Three-spin clusters in a Heisenberg magnet on a graph of six sites and nine bonds

Site i has spin sᵢ and spin vector Sᵢ (ħ = 1). Enclose the lowest eigenvalue E₀ of
  (a) H = 3S₁·S₂ + 3S₁·S₃ + 6S₂·S₃ + 3S₂·S₄ + 4S₃·S₄ + 3S₃·S₅ + 4S₃·S₆ + 4S₄·S₆ + 4S₅·S₆, with all spins 1/2
  (b) H = S₁·S₂ + 4S₁·S₃ + 2S₂·S₃ + 2S₂·S₄ + S₃·S₄ + 4S₃·S₅ + 2S₃·S₆ + 2S₄·S₆ + S₅·S₆, with all spins 1/2

Bounds are rounded outwards (lower ones down, upper ones up). Percentages come from the rounded numbers as printed.

(a) Giving each term its own lowest eigenvalue, E₀ ≥ −51/2. On the doublets of three spins ½, the swaps 2Sᵢ·Sⱼ + ½ act as reflections in mirrors 60° apart. So a cluster with couplings u, v, w has the levels −(u + v + w)/4 ± R/2, with R² = u² + v² + w² − uv − uw − vw, and a quartet at (u + v + w)/4. Split H into these parts:
  3S₁·S₂ + 3S₁·S₃ + 3S₂·S₃ has R² = 9 + 9 + 9 − 9 − 9 − 9 = 0, minimum −9/4
  (14/5)S₂·S₃ + (14/5)S₂·S₄ + (14/5)S₃·S₄ has R² = 196/25 + 196/25 + 196/25 − 196/25 − 196/25 − 196/25 = 0, minimum −21/10
  (1/5)S₂·S₃ + (1/5)S₃·S₅ has R² = 1/25 + 1/25 − 1/25 = 1/25, minimum −1/5
  (1/5)S₂·S₄ + (2/5)S₄·S₆ has R² = 1/25 + 4/25 − 2/25 = 3/25, minimum −3/20 − √3/10
  (6/5)S₃·S₄ + (6/5)S₃·S₆ + (6/5)S₄·S₆ has R² = 36/25 + 36/25 + 36/25 − 36/25 − 36/25 − 36/25 = 0, minimum −9/10
  (14/5)S₃·S₅ + (14/5)S₃·S₆ + (14/5)S₅·S₆ has R² = 0, minimum −21/10
  (12/5)S₄·S₆ + (6/5)S₅·S₆ has R² = 144/25 + 36/25 − 72/25 = 108/25, minimum −9/10 − 3√3/5
The shared terms add up: 3 + 14/5 + 1/5 = 6 for S₂·S₃; 14/5 + 1/5 = 3 for S₂·S₄; 14/5 + 6/5 = 4 for S₃·S₄, S₅·S₆; 1/5 + 14/5 = 3 for S₃·S₅; 2/5 + 6/5 + 12/5 = 4 for S₄·S₆; 6/5 + 14/5 = 4 for S₃·S₆. So E₀ ≥ −43/5 − 7√3/10 ≥ −9.8125.

For an upper bound, take 4a + 3b − 2c, where a = (1,2)(3,4)(5,6), b = (1,2)(3,5)(4,6), c = (1,5)(2,3)(4,6) are products of singlets (↑↓ − ↓↑)/√2. Between two of them, Sᵢ·Sⱼ is −3/4 or 3/4 times the overlap if their bonds link i to j in an odd or even number of steps, and otherwise 0. So
  ⟨a|H|a⟩ = (3/4)(−3 − 4 − 4) = −33/4
  ⟨a|b⟩ = 1/2, ⟨a|H|b⟩ = (3/8)(−3 − 4 − 3 + 4 − 4 − 4) = −21/4
  ⟨a|c⟩ = −1/4, ⟨a|H|c⟩ = (−3/16)(−3 + 3 − 6 + 3 − 4 − 3 + 4 − 4 − 4) = 21/8
  ⟨b|H|b⟩ = (3/4)(−3 − 3 − 4) = −15/2
  ⟨b|c⟩ = −1/2, ⟨b|H|c⟩ = (−3/8)(−3 + 3 − 6 − 3 − 4) = 39/8
  ⟨c|H|c⟩ = (3/4)(−6 − 4) = −15/2
and ⟨H⟩ = [16·(−33/4) + 24·(−21/4) − 16·(21/8) + 9·(−15/2) − 12·(39/8) + 4·(−15/2)]/[16 + 24·(1/2) − 16·(−1/4) + 9 − 12·(−1/2) + 4] = −152/17 ≤ −8.9411.

Hence −9.8125 ≤ E₀ ≤ −8.9411, a gap of 9.7% of the trial energy's depth below the spectrum's mean (at 0). Numerically (uncertified) E₀ ≈ −9.0427, so the lower bound has 88% of the slack.

(b) Term by term, E₀ ≥ −57/4. Split H into these parts:
  S₁·S₂ + S₁·S₃ + S₂·S₃ has R² = 1 + 1 + 1 − 1 − 1 − 1 = 0, minimum −3/4
  3S₁·S₃ + 3S₃·S₅ has R² = 9 + 9 − 9 = 9, minimum −3
  (1/2)S₂·S₃ + (1/2)S₂·S₄ + (1/2)S₃·S₄ has R² = 1/4 + 1/4 + 1/4 − 1/4 − 1/4 − 1/4 = 0, minimum −3/8
  (1/2)S₂·S₃ + (1/2)S₃·S₆ has R² = 1/4 + 1/4 − 1/4 = 1/4, minimum −1/2
  (3/2)S₂·S₄ + (3/2)S₄·S₆ has R² = 9/4 + 9/4 − 9/4 = 9/4, minimum −3/2
  (1/2)S₃·S₄ + (1/2)S₃·S₆ + (1/2)S₄·S₆ has R² = 0, minimum −3/8
  S₃·S₅ + S₃·S₆ + S₅·S₆ has R² = 0, minimum −3/4
Here 1 + 3 = 4 for S₁·S₃; 1 + 1/2 + 1/2 = 2 for S₂·S₃; 3 + 1 = 4 for S₃·S₅; 1/2 + 3/2 = 2 for S₂·S₄; 1/2 + 1/2 = 1 for S₃·S₄; 1/2 + 1/2 + 1 = 2 for S₃·S₆; 3/2 + 1/2 = 2 for S₄·S₆. So E₀ ≥ −29/4 = −7.25.

For an upper bound, take 3a + 3b − c, where a = (1,2)(3,5)(4,6), b = (1,3)(2,4)(5,6), c = (1,5)(2,6)(3,4). So
  ⟨a|H|a⟩ = (3/4)(−1 − 4 − 2) = −21/4
  ⟨a|b⟩ = 1/4, ⟨a|H|b⟩ = (3/16)(−1 − 4 + 2 − 2 − 1 − 4 + 2 − 2 − 1) = −33/16
  ⟨a|c⟩ = 1/4, ⟨a|H|c⟩ = (3/16)(−1 + 4 − 2 + 2 − 1 − 4 + 2 − 2 − 1) = −9/16
  ⟨b|H|b⟩ = (3/4)(−4 − 2 − 1) = −21/4
  ⟨b|c⟩ = 1/4, ⟨b|H|c⟩ = (3/16)(−1 − 4 + 2 − 2 − 1 + 4 − 2 + 2 − 1) = −9/16
  ⟨c|H|c⟩ = (3/4)(−1) = −3/4
and ⟨H⟩ = [9·(−21/4) + 18·(−33/16) − 6·(−9/16) + 9·(−21/4) − 6·(−9/16) − 3/4]/[9 + 18·(1/4) − 6·(1/4) + 9 − 6·(1/4) + 1] = −1005/164 ≤ −6.1280.

Hence −7.25 ≤ E₀ ≤ −6.1280, a gap of 18% of the trial energy's depth below the spectrum's mean (at 0). Numerically E₀ ≈ −6.1345, so the lower bound has over 99% of the slack.